15 + 6 unequal charges on the sphere S² with the logarithmic repulsion −ln r

21 classical particles lie on the unit sphere in ℝ³: 15 of kind A with charge q = 1 and 6 of kind B with charge q = 3. A pair at chord distance r has the energy qq′ times −ln r. Enclose the lowest total energy E₀.

Bounds are rounded outwards (lower ones down, upper ones up). Unless stated otherwise, gaps come from the printed bounds.

With t = x·y = 1 − r²/2, two unit charges have f(t) = −½ ln(2 − 2t). The zonal polynomials of S² are P₁ = t, P₂ = (3t² − 1)/2, P₃ = (5t³ − 3t)/2, P₄ = (35t⁴ − 30t² + 3)/8, … By the addition theorem, Σ_ij z_i z_j P_k(t_ij) ≥ 0 for any weights z.

First take z = q. Then any h = Σ c_k P_k ≤ f with c₁, c₂, … ≥ 0 gives E₀ ≥ [1089c₀ − 69h(1)]/2, as Σq = 33 and Σq² = 69. That is the Delsarte–Yudin problem for M = 363/23 ≈ 15.783 equal particles. If their low multipoles vanished, a particle's partners would have Σ t^j = M⟨t^j⟩ − 1, with the uniform average ⟨t^j⟩, that is −1, 4.2609, −1, 2.1565, −1, 1.2547, … The best h of degree m touches f at the nodes t of their Gauss or Radau rule, with weights w, and proves 34.5 Σ w f. The table uses the unrounded t and w.
m | t (w) | f(t) | lower bound
1 | −0.068 (14.78) | −0.3793 | −193.5
2 | −1 (3.64), 0.237 (11.15) | −0.6931, −0.2116 | −168.4
3 | −0.618 (7.15), 0.448 (7.63) | −0.5871, −0.04947 | −157.90
4 | −1 (1.53), −0.377 (7.17), 0.531 (6.08) | −0.6931, −0.5064, 0.03220 | −155.13
5 | −0.825 (3.44), −0.188 (6.11), 0.571 (5.23) | −0.6474, −0.4327, 0.07620 | −154.29

A single h touches f at the same t for all pairs, whatever their charges. Instead give pairs of the kinds a and b their own h_ab = c_ab + Σ G_k[a, b] P_k ≤ f. If the matrices G_k are positive semidefinite, each multipole term T_k = ½ Σ_ij q_i q_j G_k[a_i, a_j] P_k(t_ij) is nonnegative, and E is a constant plus Σ_pairs qq′(f − h_ab) + Σ T_k. A certificate of degree 4, checked in interval arithmetic, is
h_AA = −0.23025 + 0.6671 P₁ + 0.2898 P₂ + 0.1413 P₃ + 0.0557 P₄
h_AB = −0.23525 + 0.6379 P₁ + 0.2522 P₂ + 0.1008 P₃ + 0.0286 P₄
h_BB = −0.24458 + 0.61 P₁ + 0.2195 P₂ + 0.0728 P₃ + 0.0147 P₄
The G_k pass an exact positivity test, with determinants 1.5×10⁻⁵, 6.3×10⁻⁶, 0.00013, 8.3×10⁻⁷. The constant is qq′c_ab for each pair, less ½q² Σ_k G_k[a, a] for each particle:
E₀ ≥ 105 × (−0.23025) + 270 × (−0.23525) + 135 × (−0.24458) − 7.5 × 1.1539 − 27 × 0.917 = −154.1253.

Semidefinite programs give the best certificates. The middle columns are the dual optimum's nearest shell with at least 0.05 partners, as t (partners), and are uncertified.
degree | A around A | A around B | B around B | lower bound | seconds
1 | 0.004 (14) | −0.062 (15) | −0.133 (5) | −193.2 | 0.09
2 | 0.336 (11.28) | 0.242 (10.62) | 0.137 (4.08) | −167.9 | 0.1
4 | 0.678 (6.33) | 0.524 (5.34) | 0.358 (2.86) | −154.09 | 0.2
6 | 0.774 (3.93) | 0.57 (5.05) | 0.348 (2.65) | −152.498 | 0.3
8 | 0.787 (3.11) | 0.605 (4.89) | 0.379 (1.94) | −152.1500 | 0.4
13 | 0.788 (2.92) | 0.609 (5) | 0.39 (1.67) | −152.1139 | 0.8
22 | 0.79 (2.39) | 0.609 (5.94) | 0.389 (1.01) | −152.1130 | 1.5

The best of 800 numerical descents (point group C3v) has its nearest pairs in these ranges (up to four in a row).
pairs | t (partners) | energy of all such pairs
A around A | 0.78 to 0.74 (2.8), 0.28 to 0.17 (3.6), −0.13 to −0.19 (2.8), −0.26 (0.4) | −27.99958
A around B | 0.65 to 0.6 (5.5), 0.19 (0.5), 0.11 to 0.1 (1.5), −0.03 (1) | −71.04986
B around B | 0.41 (1), −0.1 to −0.15 (3), −0.93 (1) | −53.00724
So −152.1130 ≤ E₀ ≤ −152.0566. Relative to the correlation energy (the 53.55 saved over random positions), the gap is 4.2% with a single h of degree 5, and with matrices 77% at degree 1, 30% at 2, 3.8% at 4, 0.82% at 6, 0.17% at 8, 0.11% at 13 and 0.11% at 22.

From unrounded values, the last gap comes from f − h on AB pairs (19%), T₄ (14%), T₇ (13%), f − h on AA pairs (13%) and other terms, each no larger (41% in all). In the degree-22 certificate, the top eigenvectors of G₁, G₂, …, times the charges, weight a B 2.81, 2.45, 1.93, 1.29, 0.57, −0.2, −0.96 times as much as an A, against the charge ratio 3.